The lowest σ level of charges 3 and −2 at R = 0.22, by local energies

In atomic units and in the 3D continuum, one electron has h = −∇²/2 − 3/r₁ + 2/r₂, with the two centres fixed 0.22 apart. Bound its lowest energy E.

Final and intermediate bounds are rounded outwards (lower ones down, upper ones up), with their coefficients and those of P rounded in the safe direction. Gaps come from the printed bounds.

1. One centre. Dropping 2/r₂ leaves an atom: E ≥ −3²/2 = −4.5.

2. Separation. Put ξ = (r₁ + r₂)/0.22, η = (r₂ − r₁)/0.22, x = (1 − η)/2 and ψ = (ξ + c)^σ·e^(βη − pξ)P(x), with σ = 0.22/(2p) − 1. Then hψ/ψ + 2p²/0.22² = (GP/P − f)/(2r₁r₂), where y = 1/(ξ + c),
f = σ[2pc + σ + 1 − 2(p(c² − 1) + cσ)y + (σ − 1)(c² − 1)y²] and GP = x(1 − x)(4(p² − β²)P + 4βP′ − P″) + (1 − 2x)((2β − 1.1)P − P′).
By Barta's inequality, P > 0 and GP ≥ P·max f prove that h is at least −2p²/R², with R the distance between the centres. P comes from the power series, and a polynomial is nonnegative on [0, 1] if its coefficients' running sums are.
At p = 0.16, σ = 0.22/0.32 − 1 = −0.3125, and c = 1.4 gives f ≤ −0.354 − 0.177y + 0.394y² ≤ −0.354 for 0 < y ≤ 1/2.4.
With β = 0.4, P = 1 has GP + 0.354P = 0.054 + 0.0624x + 0.5376x², with running sums 0.054, 0.1164, 0.654.
So E ≥ −2·0.16²/0.22² = −128/121 ≥ −1.05786.
At p = 0.133, σ = 0.22/0.266 − 1 ≈ −0.17293, and c = 1.24 gives f ≤ −0.2000 − 0.0494y + 0.1091y² ≤ −0.2 for 0 < y ≤ 1/2.24.
With β = 0.225, P = 1 − 0.45x has GP + 0.2P = 0.065756x + 0.0110288x² − 0.0592848x³, with running sums 0, 0.065756, 0.0767848, 0.0175.
So E ≥ −2·0.133²/0.22² ≥ −0.73096.
At p = 0.1303, σ = 0.22/0.2606 − 1 ≈ −0.15579, and c = 1.22 gives f ≤ −0.18105 − 0.03939y + 0.08795y² ≤ −0.18094 for 0 < y ≤ 1/2.22.
With β = 0.3, P = 1 − 0.3191x − 0.0529x² has GP + 0.18094P = 0.00004 + 0.000204406x + 0.021631079924x² − 0.003693729768x³ − 0.015451436156x⁴, with running sums 0.00004, 0.000244406, 0.021875485924, 0.018181756156, 0.00273032.
So E ≥ −2·0.1303²/0.22² ≥ −0.70158.

3. A trial state. Take e^(−0.146ξ)Y with Y = 1 + 0.53η + 0.1η². The volume element is (ξ² − η²)dξ dη. So for charges Z₁ and Z₂ and a decay rate w in ξ, ⟨h⟩ = 2⟨w²(ξ² − 1) + (1 − η²)Y′²/Y² − R(Z₁ + Z₂)ξ − R(Z₁ − Z₂)η⟩/(R²⟨ξ² − η²⟩), with separate averages over ξ and η. The weight e^(−0.292ξ) on ξ > 1 gives ⟨ξ⟩ = 323/73 and ⟨ξ²⟩ = 166829/5329. Also
Y² = 1 + 1.06η + 0.4809η² + 0.106η³ + 0.01η⁴ and (1 − η²)Y′² = 0.2809 + 0.212η − 0.2409η² − 0.212η³ − 0.04η⁴.
The weight Y² has mean 1.1623 on |η| < 1, and gives ⟨η⟩ = 11236/34869, ⟨η²⟩ ≈ 0.370767 and ⟨(1 − η²)Y′²/Y²⟩ = 1926/11623. So
⟨h⟩ ≈ 2(0.146²·30.3059 + 0.165706 − 0.22·4.42466 − 1.1·0.322235)/(0.22²(31.3059 − 0.370767)), and ⟨h⟩ ≤ −0.68949.

Result: −0.70158 ≤ E ≤ −0.68949. Relative to the trial state's total binding, 0.68949, the gaps are 553% (one centre), 53.4% (P of degree 0), 6.0% (P of degree 1) and 1.8% (P of degree 2). Numerical separation gives −0.69280 (uncertified), 0.00878 above the lower bound and 0.00331 below the upper. At p = 0.1303, the best functions of ξ and η would have max f ≈ −0.184453 and min GP/P ≈ −0.178102 (uncertified), where the proof has −0.18094 for both.
With the centres' own energy −6/0.22, the total lies between −27.97431 and −27.96221, at least 23.46221 below the separated limit −9/2.

Second case. One electron has h = −∇²/2 − 3/r₁ + 2/r₂, with the two centres fixed 0.38 apart.

1. One centre. As in the last case.

2. Separation. Put ξ = (r₁ + r₂)/0.38, η = (r₂ − r₁)/0.38, x = (1 − η)/2 and ψ = (ξ + c)^σ·e^(βη − pξ)P(x), with σ = 0.38/(2p) − 1. Then hψ/ψ + 2p²/0.38² = (GP/P − f)/(2r₁r₂), where y = 1/(ξ + c),
f = σ[2pc + σ + 1 − 2(p(c² − 1) + cσ)y + (σ − 1)(c² − 1)y²] and GP = x(1 − x)(4(p² − β²)P + 4βP′ − P″) + (1 − 2x)((2β − 1.9)P − P′).
At p = 0.35, σ = 0.38/0.7 − 1 ≈ −0.45714, and c = 1.4 gives f ≤ −0.696 − 0.277y + 0.640y² ≤ −0.696 for 0 < y ≤ 1/2.4.
With β = 0.625, P = 1 has GP + 0.696P = 0.046 + 0.2275x + 1.0725x², with running sums 0.046, 0.2735, 1.346.
So E ≥ −2·0.35²/0.38² = −1225/722 ≥ −1.6967.
At p = 0.29, σ = 0.38/0.58 − 1 ≈ −0.34483, and c = 1.34 gives f ≤ −0.4939 − 0.1595y + 0.3690y² ≤ −0.4939 for 0 < y ≤ 1/2.34.
With β = 0.4, P = 1 − 0.61x has GP + 0.4939P = 0.0039 + 0.070121x + 0.122796x² − 0.185196x³, with running sums 0.0039, 0.074021, 0.196817, 0.011621.
So E ≥ −2·0.29²/0.38² = −841/722 ≥ −1.1649.
At p = 0.283, σ = 0.38/0.566 − 1 ≈ −0.32862, and c = 1.33 gives f ≤ −0.4680 − 0.1442y + 0.3358y² ≤ −0.468 for 0 < y ≤ 1/2.33.
With β = 0.3, P = 1 − 0.832x + 0.147x² has GP + 0.468P = 0.00218x + 0.020323808x² − 0.009411476x³ + 0.005827668x⁴, with running sums 0, 0.00218, 0.022503808, 0.013092332, 0.01892.
So E ≥ −2·0.283²/0.38² ≥ −1.1093.

3. A trial state. Take e^(−0.34ξ)Y with Y = 1 + 0.9η + 0.28η². The weight e^(−0.68ξ) on ξ > 1 gives ⟨ξ⟩ = 42/17 and ⟨ξ²⟩ = 2389/289. Also
Y² = 1 + 1.8η + 1.37η² + 0.504η³ + 0.0784η⁴ and (1 − η²)Y′² = 0.81 + 1.008η − 0.4964η² − 1.008η³ − 0.3136η⁴.
The weight Y² has mean 55213/37500 on |η| < 1, and gives ⟨η⟩ = 26280/55213, ⟨η²⟩ = 23195/55213 and ⟨(1 − η²)Y′²/Y²⟩ = 21818/55213. So
⟨h⟩ ≈ 2(0.34²·7.26644 + 0.395161 − 0.38·2.47059 − 1.9·0.475975)/(0.38²(8.26644 − 0.420100)), and ⟨h⟩ ≤ −1.0732.

Result: −1.1093 ≤ E ≤ −1.0732. Relative to the trial state's total binding, 1.0732, the gaps are 319% (one centre), 58.1% (P of degree 0), 8.5% (P of degree 1) and 3.4% (P of degree 2). Numerical separation gives −1.0811 (uncertified). At p = 0.283, the best functions of ξ and η would have max f ≈ −0.47883 and min GP/P ≈ −0.46327 (uncertified), where the proof has −0.468 for both.
With the centres' own energy −6/0.38, the total lies between −16.8988 and −16.8626, at least 12.3626 below the separated limit −9/2.

Third case. One electron has h = −∇²/2 − 3/r₁ + 2/r₂, with the two centres fixed 0.63 apart.

1. One centre. As in the last case.

2. Separation. Put ξ = (r₁ + r₂)/0.63, η = (r₂ − r₁)/0.63, x = (1 − η)/2 and ψ = (ξ + c)^σ·e^(βη − pξ)P(x), with σ = 0.63/(2p) − 1. Then hψ/ψ + 2p²/0.63² = (GP/P − f)/(2r₁r₂), where y = 1/(ξ + c),
f = σ[2pc + σ + 1 − 2(p(c² − 1) + cσ)y + (σ − 1)(c² − 1)y²] and GP = x(1 − x)(4(p² − β²)P + 4βP′ − P″) + (1 − 2x)((2β − 3.15)P − P′).
At p = 0.67, σ = 0.63/1.34 − 1 ≈ −0.52985, and c = 1.3 gives f ≤ −1.172 − 0.240y + 0.560y² ≤ −1.170 for 0 < y ≤ 1/2.3.
With β = 1, P = 1 has GP + 1.170P = 0.02 + 0.0956x + 2.2044x², with running sums 0.02, 0.1156, 2.32.
So E ≥ −2·0.67²/0.63² = −8978/3969 ≥ −2.2621.
At p = 0.615, σ = 0.63/1.23 − 1 ≈ −0.48780, and c = 1.293 gives f ≤ −1.0256 − 0.2122y + 0.4877y² ≤ −1.0253 for 0 < y ≤ 1/2.293.
With β = 0.7, P = 1 − 0.73x has GP + 1.0253P = 0.0053 + 0.077931x + 0.262483x² − 0.326383x³, with running sums 0.0053, 0.083231, 0.345714, 0.019331.
So E ≥ −2·0.615²/0.63² = −1681/882 ≥ −1.9059.
At p = 0.605, σ = 0.63/1.21 − 1 ≈ −0.47934, and c = 1.29 gives f ≤ −0.9977 − 0.2076y + 0.4710y² ≤ −0.9977 for 0 < y ≤ 1/2.29.
With β = 0.6, P = 1 − 0.953x + 0.159x² + 0.01x³ has GP + 0.9977P = 0.0007 + 0.0024419x − 0.000783x² + 0.0661762x³ − 0.0365909x⁴ − 0.000241x⁵, with running sums 0.0007, 0.0031419, 0.0023589, 0.0685351, 0.0319442, 0.0317032.
So E ≥ −2·0.605²/0.63² ≥ −1.8445.

3. A trial state. Take e^(−0.73ξ)Y with Y = 1 + 1.4η + 0.67η². The weight e^(−1.46ξ) on ξ > 1 gives ⟨ξ⟩ = 123/73 and ⟨ξ²⟩ = 17629/5329. Also
Y² = 1 + 2.8η + 3.3η² + 1.876η³ + 0.4489η⁴ and (1 − η²)Y′² = 1.96 + 3.752η − 0.1644η² − 3.752η³ − 1.7956η⁴.
The weight Y² has mean 2.18978 on |η| < 1, and gives ⟨η⟩ ≈ 0.597564, ⟨η²⟩ ≈ 0.482908 and ⟨(1 − η²)Y′²/Y²⟩ ≈ 0.706044. So
⟨h⟩ ≈ 2(0.73²·2.30813 + 0.706044 − 0.63·1.68493 − 3.15·0.597564)/(0.63²(3.30813 − 0.482908)), and ⟨h⟩ ≤ −1.7974.

Result: −1.8445 ≤ E ≤ −1.7974. Relative to the trial state's total binding, 1.7974, the gaps are 150% (one centre), 25.9% (P of degree 0), 6.0% (P of degree 1) and 2.6% (P of degree 3). Numerical separation gives −1.8125 (uncertified). At p = 0.605, the best functions of ξ and η would have max f ≈ −1.01066 and min GP/P ≈ −0.99300 (uncertified), where the proof has −0.9977 for both.
With the centres' own energy −6/0.63, the total lies between −11.3684 and −11.3212, at least 6.8212 below the separated limit −9/2.